# Second-order perturbation theory made rigorous with dressed annihilators: 4 electrons in 4 orbitals of chlorobenzene

Chlorobenzene (C₆H₅Cl, SMILES Clc1ccccc1, with its heavy atoms numbered from the left). Bond lengths in Å: C2–C3, C2–C7 1.39; C3–C4 1.38. We keep 4 electrons in 4 localized RHF/6-31G orbitals, and freeze the other 54. Filled in the mean field: 1 = σ(C3–C4), 2 = π(C3–C2–C7). Empty: 3 = π*(C3–C2–C7), 4 = σ*(C3–C4).

H = Σ h_pq E_pq + ½ Σ (pq|rs) (E_pq E_rs − δ_qr E_ps), where E_pq = a†_p↑ a_q↑ + a†_p↓ a_q↓. It is defined by these rounded integrals, in units of 10 millihartree, with h_pq = h_qp and (pq|rs) = (qp|rs) = (rs|pq). Any others are zero.
h11 = −219, h22 = −143, h33 = −107, h44 = −98, h14 = −8
(11|11) = 74, (11|22) = 30, (11|33) = 32, (11|44) = 67, (22|22) = 40, (22|33) = 40, (22|44) = 30, (33|33) = 43, (33|44) = 32, (44|44) = 67
(12|12) = 1, (13|13) = 1, (14|14) = 15, (23|23) = 10, (24|24) = 1, (34|34) = 1
(11|23) = 4, (22|14) = 4, (22|23) = −7, (33|14) = 5, (33|23) = −7, (44|23) = 4
(12|13) = 1, (12|24) = 1, (12|34) = 1, (13|24) = 1, (13|34) = 1, (14|23) = 1, (24|34) = 1

Proved bounds are rounded outwards, and the gaps between them come from the printed numbers. Means, estimates and other approximate numbers below are rounded one at a time, so a list of them can miss its exact total in the last digit, and one that shows as zero may just be small.

The aim is to bound the lowest energy E of 4 electrons from below. The plan, which follows Hastings, is to square operators that annihilate the ground state to first order in the repulsion. Write E12 for E_pq with p = 1 and q = 2, n1 = E11, T12 = E12 + E21, a1 = a_1↑ and |A|² = A†A.

## Normal order about the mean field

The mean-field determinant Φ = |2200⟩ has the energy −492, which is worked out below. Let i and j run over its filled orbitals and a and b over its empty ones, and count holes and excited electrons by x1 = 2 − n1, x2 = 2 − n2, x3 = n3 and x4 = n4. Then
H = −492 + F + V + V† + W,
where V = ½ Σ (ia|jb) E_ai E_bj excites two electrons:
V = 0.5 E31² + E31E42 + 7.5 E41² + E41E32 + 5 E32² + 0.5 E42²
W is the rest of the repulsion, written with operators X_pq (p ≤ q) that give zero on Φ: the de-excitations E_ia, the T_ij and T_ab, and δn_p, which is n_p less its value in Φ. It is Σ (pq|rs) X_pq† X_rs, with a factor ½ on each term in which neither X is a de-excitation. That leaves a one-electron operator F. It is the Fock operator, measured from Φ,
86 x1 + 44 x2 + 26 x3 + 80 x4 − T14
less the self-repulsion that W gives to a single hole or excited electron, which is ½ Σ_k (ik|kj) or ½ Σ_c (ac|cb), summed over the orbitals on its own side:
F = 48.5 x1 + 23.5 x2 + 4 x3 + 46 x4 − T14

## A trial state

H is small enough to diagonalize numerically, so we use the ground state and its energy to choose a short trial state, allowing up to seven configurations and 26 determinants in all. For an upper bound, mix these configurations, where |2200⟩ means a†_1↑ a†_1↓ a†_2↑ a†_2↓ acting on the vacuum, and so on:
φ1 = |2200⟩
φ2 = |2020⟩
φ3 = |0202⟩
φ4 = |↑↓↑↓⟩ − |↑↓↓↑⟩ − |↓↑↑↓⟩ + |↓↑↓↑⟩
The determinant |2200⟩ has the energy −2·219 − 2·143 + 74 + 40 + 4·30 − 2·1 = −492. By the Slater–Condon rules, the lower triangle of ⟨φi|H + 492|φj⟩ is
φ1: 0
φ2: 10, 83
φ3: 15, 0, 235
φ4: −4, 2, 2, 578
Take ψ = 100 φ1 − 12 φ2 − 6 φ3 + φ4. Then ⟨ψ|H + 492|ψ⟩ = −21882 and ⟨ψ|ψ⟩ = 10184, so E ≤ −492 − 21882/10184 ≤ −494.14.

For comparison, second-order perturbation theory lowers the energy by Σ (ia|jb)(2 (ia|jb) − (ib|ja))/(ε_a + ε_b − ε_i − ε_j). With the diagonal of the Fock matrix as ε, and one term for each set of orbitals, that is 1/224 + 4/236 + 225/332 + 100/140 + 1/248 ≈ 1.42. It is an estimate, and not a bound in either direction.

## Dropping the rest of the repulsion

W gives zero on Φ, so dropping it costs nothing at first order. But it has to be nonnegative, and the factor ½, or the rounding of the integrals, can spoil that. Here T12² has the coefficient 0.5, |E13|² has 1 and each of their cross terms 1, whose square is more than the product. Add a little of some |X|², and pay for that out of F, using |E_ia|² ≤ x_i + x_a, δn_p² ≤ 2 x_p, and T_pq² ≤ 2 x_p + 2 x_q for two filled or two empty orbitals. Where W has some to spare, it can give to F instead, because an integer q has q² ≥ ±q. We tune these amounts numerically for the best bound, together with the weights of the squares in the next section.

Since the δn add up to zero, δn4 can be eliminated, and an exact Cholesky factorization of the coefficients then shows that
W + 0.5 T12² + 0.9|E13|² + 0.9|E24|² + 0.5 T34² − 3.4 δn1² − 1.4 δn2² ≥ 0.
The terms after W are at most −1.5 x1 + 0.5 x2 + 1.9 x3 + 1.9 x4, which comes out of F.

## Dressing the annihilators

To first order the ground state is (1 − ½ Σ t_iajb E_ai E_bj) Φ, for some amplitudes t. To that order it is annihilated by a_a + θ_a and by a_i† + θ_i, where
θ_a = Σ t_iajb a_i E_bj (summed over i, j, b) and θ_i = −Σ t_iajb a_a† E_bj (summed over a, j, b).
Square each of these with a weight w_p, and add its partner w_p |θ_p†|², and the same for spin down. The squares contain w_p x_p, which comes out of F. Their cross terms add up to exactly V + V† if
t_iajb = (ia|jb)/(w_i + w_a + w_j + w_b).
What remains is the anticommutator w_p (θ†θ + θθ†), in which the partner has cancelled the terms with six fermion operators. To bound it, expand θ = Σ c_m m, where each m is a different product of three operators that create holes or excited electrons. Each m†m + mm† is at most 1. If m and m′ have no factor in common, m† anticommutes with m′. If they share one or two factors, their cross terms are at most ½ |c c′| or |c c′| times the number of holes and excited electrons in the spin orbitals that they don't share.

The constants add up to the second-order formula with w_a in place of ε_a and −w_i in place of ε_i, so the weights should be as large as F allows. Its coefficients of x, after paying for W, are (50, 23, 2.1, 44.1). There are as many holes as excited electrons, so a chemical potential can move any amount from one side to the other. Only the sums w_i + w_a matter, and the tightest limit is about w2 + w3 ≤ 25.1. It can be worth exceeding a limit, but then the leftover one-electron operator goes negative, and that is paid for below. To avoid that, some must also be kept back for the cross terms, and a term b T_pq between two filled or two empty orbitals needs the amounts kept back from them to have a product of about b² or more. We alternate between tuning and adjusting what is kept back for the cross terms, and stop after three adjustments. Tuning the weights numerically, together with the changes to W, gives
w1 = 39, w2 = 12, w3 = 12, w4 = 43
The second-order formula then gives 1/102 + 4/106 + 225/164 + 100/48 + 1/110 ≈ 3.51.
With Σ for the sum over the two spins, and rounding up,
θ1 = −(1/102) a3†E31 − (1/106) a3†E42 − (15/164) a4†E41 − (1/106) a4†E32
39 Σ (θ1†θ1 + θ1θ1†) ≤ 0.68 + 0.04 x1 + 0.04 x2 + 0.08 x3 + 0.08 x4
θ2 = −(1/106) a3†E41 − (10/48) a3†E32 − (1/106) a4†E31 − (1/110) a4†E42
12 Σ (θ2†θ2 + θ2θ2†) ≤ 1.05 + 0.03 x1 + 0.03 x2 + 0.05 x3 + 0.05 x4
θ3 = (1/102) a1E31 + (1/106) a1E42 + (1/106) a2E41 + (10/48) a2E32
12 Σ (θ3†θ3 + θ3θ3†) ≤ 1.05 + 0.06 x1 + 0.06 x2 + 0.03 x3 + 0.03 x4
θ4 = (15/164) a1E41 + (1/106) a1E32 + (1/106) a2E31 + (1/110) a2E42
43 Σ (θ4†θ4 + θ4θ4†) ≤ 0.75 + 0.09 x1 + 0.09 x2 + 0.05 x3 + 0.05 x4

Subtracting all this leaves the one-electron operator
10.78 x1 + 10.78 x2 − 10.11 x3 + 0.89 x4 − T14
It is zero in Φ. Filling the lowest eigenvectors of its matrix, with their eigenvalues bounded in exact arithmetic, shows that it is never below −0.18. Hence
E ≥ −492 − 0.68 − 1.05 − 1.05 − 0.75 − 0.18 = −495.71

The lower bound is at most 1.57 below the upper bound. Evaluating each nonnegative part in ψ shows where that slack lies.

| part | slack |
| --- | --- |
| the squares of the dressed operators | 0.57 |
| their partners | 0.04 |
| the bounds on the anticommutators | 0.03 |
| the dropped W, and the bounds on the terms added to it | 0.63 |
| the leftover one-electron operator | 0.29 |
| rounding of the total and of the rows above | 0.01 |

## Dressing the de-excitations too

The squares would vanish on the ground state, to first order, if their amplitudes were right. But moving the pair from 2 to 3 has t ≈ 0.21, against 0.12 in ψ, because its denominator is too small. The dropped W contains (ia|ia) |E_ia|², which repels the state in which both electrons have moved from i to a. So keep a part k |E_ia|² back from W, and dress it as well. Between the occupations (2, 0) and (0, 2) of i and a, |E_ia|² + t (E_ai² + E_ia²) + 2t² is at least the square 2 (t, 1)ᵀ(t, 1), and elsewhere it is nonnegative. That adds 2k to the denominator D = 2 w_i + 2 w_a of this one amplitude. If all of K = (ia|ia) could be kept, the gain would be K²/D − K²/(D + 2K).

| i → a | K | D | estimated gain |
| --- | --- | --- | --- |
| 1 → 3 | 1 | 102 | 0.00 |
| 1 → 4 | 15 | 164 | 0.21 |
| 2 → 3 | 10 | 48 | 0.61 |
| 2 → 4 | 1 | 110 | 0.00 |

But the more is kept, the more it costs to keep the rest of W nonnegative. In this step we consider only the de-excitations whose estimated gains are over 8% of the largest, and at most the first four of those. Try it for 1 → 4 and 2 → 3. Tuning everything again gives k = 5.4 for 1 → 4 and k = 3.4 for 2 → 3.

Since the δn add up to zero, δn4 can be eliminated, and an exact Cholesky factorization of the coefficients then shows that
W − 5.4|E14|² − 3.4|E23|² + 0.3 δn3² + 0.5 T12² + 0.9|E13|² + 0.9|E24|² + 0.5 T34² − 3.4 δn1² − 1.6 δn2² ≥ 0.
Apart from those kept back, the terms after W are at most −1.5 x1 + 0.3 x2 + 2.5 x3 + 1.9 x4, which comes out of F.

The weights from the same tuning are
w1 = 39, w2 = 12, w3 = 12, w4 = 43
for which the second-order formula gives 1/102 + 4/106 + 225/174.8 + 100/54.8 + 1/110 ≈ 3.17.
With the new denominators in the θ,
39 Σ (θ1†θ1 + θ1θ1†) ≤ 0.6 + 0.04 x1 + 0.04 x2 + 0.08 x3 + 0.08 x4
12 Σ (θ2†θ2 + θ2θ2†) ≤ 0.81 + 0.03 x1 + 0.03 x2 + 0.05 x3 + 0.05 x4
12 Σ (θ3†θ3 + θ3θ3†) ≤ 0.81 + 0.05 x1 + 0.05 x2 + 0.03 x3 + 0.03 x4
43 Σ (θ4†θ4 + θ4θ4†) ≤ 0.66 + 0.08 x1 + 0.08 x2 + 0.04 x3 + 0.04 x4
5.4 (|E14|² + (15/174.8)(E41² + E14²)) ≥ −0.08
3.4 (|E23|² + (10/54.8)(E32² + E23²)) ≥ −0.23

Subtracting all this leaves the one-electron operator
10.8 x1 + 11 x2 − 10.7 x3 + 0.9 x4 − T14
It is zero in Φ. Filling the lowest eigenvectors of its matrix, with their eigenvalues bounded in exact arithmetic, shows that it is never below −0.17. Hence
E ≥ −492 − 0.6 − 0.81 − 0.81 − 0.66 − 0.08 − 0.23 − 0.17 = −495.36

The lower bound is at most 1.22 below the upper bound. Evaluating each nonnegative part in ψ shows where that slack lies.

| part | slack |
| --- | --- |
| the squares of the dressed operators | 0.33 |
| their partners | 0.03 |
| the bounds on the anticommutators | 0.03 |
| the dressed E14 | 0.01 |
| the dressed E23 | 0.03 |
| the dropped W, and the bounds on the terms added to it | 0.51 |
| the leftover one-electron operator | 0.27 |
| rounding of the total and of the rows above | 0.01 |

## Result

So −495.36 ≤ E ≤ −494.14 is proved for this Hamiltonian. The window is 1.22 wide (about 12 millihartree), against the 2.14 by which the upper bound lies below the mean-field determinant. Diagonalizing in floating point gives E ≈ −494.20, which isn't part of the proof.